Closed walks for free fermions on a graph of twelve sites and 13 bonds

Each site has one fermion mode, and the number of particles is free. Enclose the lowest eigenvalue E₀ of
  (a) H = (−c₁†c₂ − c₁†c₃ − c₂†c₄ − c₃†c₅ + c₄†c₆ − c₄†c₇ − c₅†c₇ + c₆†c₈ + c₇†c₉ − c₈†c₁₀ − c₈†c₁₁ + c₉†c₁₁ − c₁₁†c₁₂ + h.c.)
  (b) H = (−c₁†c₂ − c₁†c₃ − c₂†c₄ − c₃†c₅ − 2c₄†c₆ − c₄†c₇ − c₅†c₇ − 2c₆†c₈ − 2c₇†c₉ − c₈†c₁₀ − c₈†c₁₁ − 2c₉†c₁₁ − c₁₁†c₁₂ + h.c.) + c₂†c₂ + c₄†c₄ + c₅†c₅ + c₇†c₇ + c₈†c₈ + 2c₁₀†c₁₀ + c₁₁†c₁₁ + 2c₁₂†c₁₂

Bounds, including intermediate ones, are rounded outwards (lower ones down, upper ones up). Percentages come from the rounded numbers as printed.

(a) Let T be the one-particle matrix. Filling its negative levels gives E₀ = (tr T − S)/2, with S = tr |T|. S is bounded through the traces of powers of T, which are sums over closed walks. Here tr T = 0. Applied to each site's unit vector, T, T² and T³ give
  site 1 (and 3, in another order): (0, −1, −1, 0, 0, 0, 0, 0, 0, 0, 0, 0), (2, 0, 0, 1, 1, 0, 0, 0, 0, 0, 0, 0), (0, −3, −3, 0, 0, 1, −2, 0, 0, 0, 0, 0)
  site 2 (and 5): (−1, 0, 0, −1, 0, 0, 0, 0, 0, 0, 0, 0), (0, 2, 1, 0, 0, −1, 1, 0, 0, 0, 0, 0), (−3, 0, 0, −4, −2, 0, 0, −1, 1, 0, 0, 0)
  site 4 (and 7): (0, −1, 0, 0, 0, 1, −1, 0, 0, 0, 0, 0), (1, 0, 0, 3, 1, 0, 0, 1, −1, 0, 0, 0), (0, −4, −2, 0, 0, 4, −5, 0, 0, −1, −2, 0)
  site 6 (and 9): (0, 0, 0, 1, 0, 0, 0, 1, 0, 0, 0, 0), (0, −1, 0, 0, 0, 2, −1, 0, 0, −1, −1, 0), (1, 0, 0, 4, 1, 0, 0, 4, −2, 0, 0, 1)
  site 8 (and 11): (0, 0, 0, 0, 0, 1, 0, 0, 0, −1, −1, 0), (0, 0, 0, 1, 0, 0, 0, 3, −1, 0, 0, 1), (0, −1, 0, 0, 0, 4, −2, 0, 0, −3, −5, 0)
  site 10 (and 12): (0, 0, 0, 0, 0, 0, 0, −1, 0, 0, 0, 0), (0, 0, 0, 0, 0, −1, 0, 0, 0, 1, 1, 0), (0, 0, 0, −1, 0, 0, 0, −3, 1, 0, 0, −1)
Their squared norms add up to tr T² = 2·2 + 2·2 + 2·3 + 2·2 + 2·3 + 2 = 26, tr T⁴ = 2·6 + 2·7 + 2·13 + 2·8 + 2·12 + 2·3 = 98 and tr T⁶ = 2·23 + 2·31 + 2·66 + 2·39 + 2·55 + 2·12 = 452. By Hölder's inequality, √((tr T²)³/tr T⁴) ≤ S ≤ √(n tr T²) for n sites. That is √(26³/98) ≤ S ≤ √(12·26), or 13.3920 ≤ S ≤ 17.6636.

By the rows' sums of absolute values, every level has a size x between 0 and 3. Sum over the levels a polynomial that is nonnegative there, and whose only odd power is x:
  (2x − 3)²(3 − x)(x + 6) = −4x⁴ + 99x² − 243x + 162, so S ≤ (−4·98 + 99·26 + 162·12)/243 = 4126/243 ≤ 16.9795
  (x² − 3x + 2)²(x² + 6x + 11) = x⁶ − 12x⁴ + 75x² − 108x + 44, so S ≤ (452 − 12·98 + 75·26 + 44·12)/108 = 877/54 ≤ 16.2408
  x(x − 2)²(3 − x)(7x² + 49x + 100) = −7x⁶ + 131x⁴ − 1012x² + 1200x, so S ≥ (7·452 − 131·98 + 1012·26)/1200 = 13.865
Finally, E₀ = −S/2.

Hence −8.1204 ≤ E₀ ≤ −6.9325, a gap of 17% of the upper bound's depth below the spectrum's mean (at 0). Numerically (uncertified) E₀ ≈ −7.7658, so the upper bound has 70% of the slack.

(b) Here tr T = 10. Applied to each site's unit vector, T, T² and T³ give
  site 1 (and 3): (0, −1, −1, 0, 0, 0, 0, 0, 0, 0, 0, 0), (2, −1, 0, 1, 1, 0, 0, 0, 0, 0, 0, 0), (1, −4, −3, 2, 1, −2, −2, 0, 0, 0, 0, 0)
  site 2 (and 5): (−1, 1, 0, −1, 0, 0, 0, 0, 0, 0, 0, 0), (−1, 3, 1, −2, 0, 2, 1, 0, 0, 0, 0, 0), (−4, 6, 1, −10, −2, 4, 3, −4, −2, 0, 0, 0)
  site 4 (and 7): (0, −1, 0, 1, 0, −2, −1, 0, 0, 0, 0, 0), (1, −2, 0, 7, 1, −2, −2, 4, 2, 0, 0, 0), (2, −10, −2, 15, 3, −22, −14, 8, 4, −4, −8, 0)
  site 6 (and 9): (0, 0, 0, −2, 0, 0, 0, −2, 0, 0, 0, 0), (0, 2, 0, −2, 0, 8, 2, −2, 0, 2, 2, 0), (−2, 4, 0, −22, −2, 8, 4, −22, −8, 6, 4, −2)
  site 8 (and 11): (0, 0, 0, 0, 0, −2, 0, 1, 0, −1, −1, 0), (0, 0, 0, 4, 0, −2, 0, 7, 2, −3, −2, 1), (0, −4, 0, 8, 0, −22, −8, 16, 4, −13, −14, 4)
  site 10 (and 12): (0, 0, 0, 0, 0, 0, 0, −1, 0, 2, 0, 0), (0, 0, 0, 0, 0, 2, 0, −3, 0, 5, 1, 0), (0, 0, 0, −4, 0, 6, 0, −13, −2, 13, 4, −1)
So tr T² = 2·2 + 2·3 + 2·7 + 2·8 + 2·7 + 2·5 = 64, tr T⁴ = 2·7 + 2·20 + 2·83 + 2·88 + 2·87 + 2·39 = 648 and tr T⁶ = 2·39 + 2·202 + 2·1182 + 2·1192 + 2·1281 + 2·411 = 8614. By Hölder's inequality, √(64³/648) ≤ S ≤ √(12·64), or 20.1132 ≤ S ≤ 27.7129.

Now x ≤ 5:
  (x − 2)²(5 − x)(x + 9) = −x⁴ + 57x² − 196x + 180, so S ≤ (−648 + 57·64 + 180·12)/196 = 1290/49 ≤ 26.3266
  (x² − 5x + 5)²(x² + 10x + 30) = x⁶ − 35x⁴ + 575x² − 1250x + 750, so S ≤ (8614 − 35·648 + 575·64 + 750·12)/1250 = 25.3872
  x(x − 3)²(5 − x)(11x² + 121x + 384) = −11x⁶ + 518x⁴ − 9531x² + 17280x, so S ≥ (11·8614 − 518·648 + 9531·64)/17280 ≥ 21.3584
Finally, E₀ = (10 − S)/2.

Hence −7.6936 ≤ E₀ ≤ −5.6792, a gap of 19% of the upper bound's depth below the spectrum's mean (at 5). Numerically E₀ ≈ −7.0326, so the upper bound has 67% of the slack.